A trapped atom with Weyl spin–orbit coupling

A spin-½ particle in three continuum dimensions has H = ½p² + ½r² + 0.25σ·p − 0.2σ·L, with Pauli matrices σ and ħ = m = 1. Enclose E, the second level of total angular momentum J = 1/2.

Bounds, including intermediate ones, are rounded outwards (lower ones down, upper ones up). Relative gaps and percentages come from the printed numbers.

The oscillator states (n, ℓ) in this sector have ℓ = 0 or 1, and energy 2n + ℓ + 3/2. On them σ·L = 0 and −2. The term in σ·p joins (n, 0) to (n, 1), with the squared element 0.0625(n + 3/2), and (n, 1) to (n + 1, 0), with 0.0625(n + 1). The sector is a chain with energies aᵢ and bonds bᵢ from i to i + 1:
i | n, ℓ | aᵢ | bᵢ²
0 | 0, 0 | 1.5 | 0.09375
1 | 0, 1 | 2.9 | 0.0625
2 | 1, 0 | 3.5 | 5/32
3 | 1, 1 | 4.9 | 0.125
4 | 2, 0 | 5.5 | 7/32
5 | 2, 1 | 6.9 | 0.1875
6 | 3, 0 | 7.5 | 9/32
7 | 3, 1 | 8.9 | 0.25

Cutting the chain gives upper bounds. For lower bounds, Cauchy–Schwarz trades each bond b of the tail for shifts −w and −b²/w of its two sites. If the tail then stays above ε, there are at most as many levels below ε as negative pivots dᵢ = aᵢ − ε − bᵢ²/dᵢ₊₁.

Keep 3 sites, with w alternating between 0.079 and 0.049 from b₂ on. Site 3 becomes 4.9 − 0.049 − (5/32)/0.079 ≥ 2.873, and site 4 becomes 5.5 − 0.079 − 0.125/0.049 ≥ 2.869. Every two sites these rise by 1.2 and 0.72. At ε = 2.858:
  d₂ = 0.642 − 0.079 ≈ 0.563
  d₁ = 0.042 − 0.0625/0.563 ≈ −0.0690124
  d₀ = −1.358 + 0.09375/0.0690124 ≈ 0.00045
With one negative pivot, E ≥ 2.858. The plain cut at ε = 2.870 has
  d₂ = 0.63
  d₁ = 0.03 − 0.0625/0.630 ≈ −0.0692
  d₀ = −1.37 + 0.09375/0.0692 ≈ −0.015
With two negative pivots, E ≤ 2.870.

Keep 6 sites, with w alternating between 0.041 and 0.047 from b₅ on. Site 6 becomes 7.5 − 0.047 − 0.1875/0.041 ≥ 2.879829268, and site 7 becomes 8.9 − 0.041 − (9/32)/0.047 ≥ 2.874957446. Every two sites these rise by 0.48 and 0.67. At ε = 2.858116713:
  d₅ = 4.041883287 − 0.041 ≈ 4.0008833
  d₄ = 2.641883287 − (7/32)/4.0008833 ≈ 2.58720786
  d₃ = 2.041883287 − 0.125/2.58720786 ≈ 1.9935686533
  d₂ = 0.641883287 − (5/32)/1.9935686533 ≈ 0.56350625206
  d₁ = 0.041883287 − 0.0625/0.56350625206 ≈ −0.069029413208
  d₀ = −1.358116713 + 0.09375/0.069029413208 ≈ 0.0000000034
With one negative pivot, E ≥ 2.858116713. The plain cut at ε = 2.858116777 has
  d₅ = 4.041883223
  d₄ = 2.641883223 − (7/32)/4.041883223 ≈ 2.5877624115
  d₃ = 2.041883223 − 0.125/2.5877624115 ≈ 1.99357894304
  d₂ = 0.641883223 − (5/32)/1.99357894304 ≈ 0.563506592596
  d₁ = 0.041883223 − 0.0625/0.563506592596 ≈ −0.069029410182
  d₀ = −1.358116777 + 0.09375/0.069029410182 ≈ −0.0000000011
With two negative pivots, E ≤ 2.858116777.

In exact arithmetic, with gaps relative to the oscillator energy 1:
sites | first w | lower | upper | relative gap | seconds
2 | 0.12 | 2.84 | 2.97 | 0.13 | 0.03
3 | 0.079 | 2.858 | 2.870 | 0.012 | 0.04
4 | 0.049 | 2.85811 | 2.85841 | 3.0e-4 | 0.03
5 | 0.055 | 2.8581166 | 2.8581229 | 6.3e-6 | 0.03
6 | 0.041 | 2.858116713 | 2.858116777 | 6.4e-8 | 0.04

The eigenstate's weights on sites 0 to 5 are about 0.0405, 0.7964, 0.1567, 0.0062, 1.2e-4 and 1.6e-6 (uncertified). Second-order perturbation theory from site 1 gives 2.9 + 0.09375/1.4 − 0.0625/0.6 ≈ 2.86280, which is above the best upper bound by 0.47% of 1.

The lowest level at four values of J:
J | without σ·p | lower | upper
1/2 | 1.5 | 1.43464 | 1.43465
3/2 | 2.3 | 2.21569 | 2.21570
5/2 | 3.1 | 3.00345 | 3.00346
7/2 | 3.9 | 3.79483 | 3.79484
Of these, J = 1/2 is the lowest.